Stability against breakup of charges (−1, −1, +4, −1) of masses (2, 1.5, 1, 1) in a plane

Four point charges move in a continuous plane, with H = Σ pᵢ²/2mᵢ + Σᵢ<ⱼ qᵢqⱼ/rᵢⱼ and ħ = 1. Particles 1 to 4 have charges −1, −1, +4, −1 and masses 2, 1.5, 1, 1. E is the bottom of the spectrum, at zero total momentum. Labels such as 13 name groups of particles. Is there a bound state, and by how much?

All bounds are rounded outwards (lower ones down, upper ones up). Percentages come from the printed numbers and, except the first trial function's, are rounded down.

By the HVZ theorem the continuum starts at the lowest breakup into two fragments. A trial energy proves binding only against lower bounds on those. A fragment with no attraction counts as 0, and a pair with attraction −g/r and ν = 1/mᵢ + 1/mⱼ has −2g²/ν. Triples are bounded below by a verified local energy (Barta) or by their pairs. Upper bounds come from Gaussians or from their own breakups. Rounded outwards:
13: g = 4, ν = 1.5, energy [−21.334, −21.333]
23: g = 4, ν = 5/3, energy −19.2
34: g = 4, ν = 2, energy −16
123: [−37.156, −37.063], at least 73% below its pair 13
134: [−33.893, −33.799], at least 58% below its pair 13
234: [−31.703, −31.611], at least 64% below its pair 23

The breakups are:
fragments | their charges | energy
123 + 4 | +2, −1 | [−37.156, −37.063]
134 + 2 | +2, −1 | [−33.893, −33.799]
234 + 1 | +2, −1 | [−31.703, −31.611]
13 + 24 | +3, −2 | [−21.334, −21.333]
14 + 23 | −2, +3 | −19.2
12 + 34 | −2, +3 | −16
124 + 3 | −3, +4 | 0
The lowest is 123 + 4. If the lowest breakup has oppositely charged fragments, their 1/r tail binds them. Here every breakup is of that type. So the system is bound whatever a trial function gives.

A first trial function is exp(−Σ aᵢⱼrᵢⱼ²), with a₁₃ = 9.1, a₂₃ = 6.4, a₃₄ = 3.1 and the rest zero. Its kinetic energy is Σaν ≈ (9.1 × 1.5 + 6.4 × 5/3 + 3.1 × 2) ≈ 30.5. Each ⟨1/r⟩ is √(2π/Ω), where Ω is the pair's resistance in a network of conductances aᵢⱼ: Ω₁₂ = 0.2661, Ω₁₃ = 0.1099, Ω₁₄ = 0.4325, Ω₂₃ = 0.1563, Ω₂₄ = 0.4788, Ω₃₄ = 0.3226. The potential energy is 4.859 − 4 × 7.561 + 3.812 − 4 × 6.340 + 3.623 − 4 × 4.413 ≈ −61.0. The total, about −30.5, is 18% short of −37.156.

Sums of such Gaussians, with every aᵢⱼ locally optimized as a random search adds terms, under a growing cap on their widths, give in ball arithmetic the upper bounds U. Margins are relative, and rounded down.
Gaussians | U | margin below −37.156 | below −37.063 (no proof) | seconds
1 | −33.7 | −9.31% | −9.08% | 0.01
3 | −40.1 | 7.92% | 8.19% | 0.05
8 | −43.9 | 18.1% | 18.4% | 0.2
20 | −44.755 | 20.4% | 20.7% | 0.8
60 | −45.019 | 21.1% | 21.4% | 2.2
200 | −45.038 | 21.2% | 21.5% | 9.2

U first passes −37.156 with three Gaussians. The system is bound, by at least 7.88. A separate splitting of H into triples gives E ≥ −46.35, so the binding energy is at most 9.29.

In the last trial state (⟨1/r⟩ is rounded so as to raise the energy, and ⟨r⟩ is uncertified):
pairs | qᵢqⱼ | ⟨1/r⟩ | ⟨r⟩ | ⟨r⟩ of the pair alone
12 | +1 | 6.2146 | 0.267 | –
13 | −4 | 10.400 | 0.192 | 0.188
14 | +1 | 5.1561 | 0.328 | –
23 | −4 | 9.1190 | 0.220 | 0.208
24 | +1 | 4.8032 | 0.350 | –
34 | −4 | 7.0434 | 0.289 | 0.250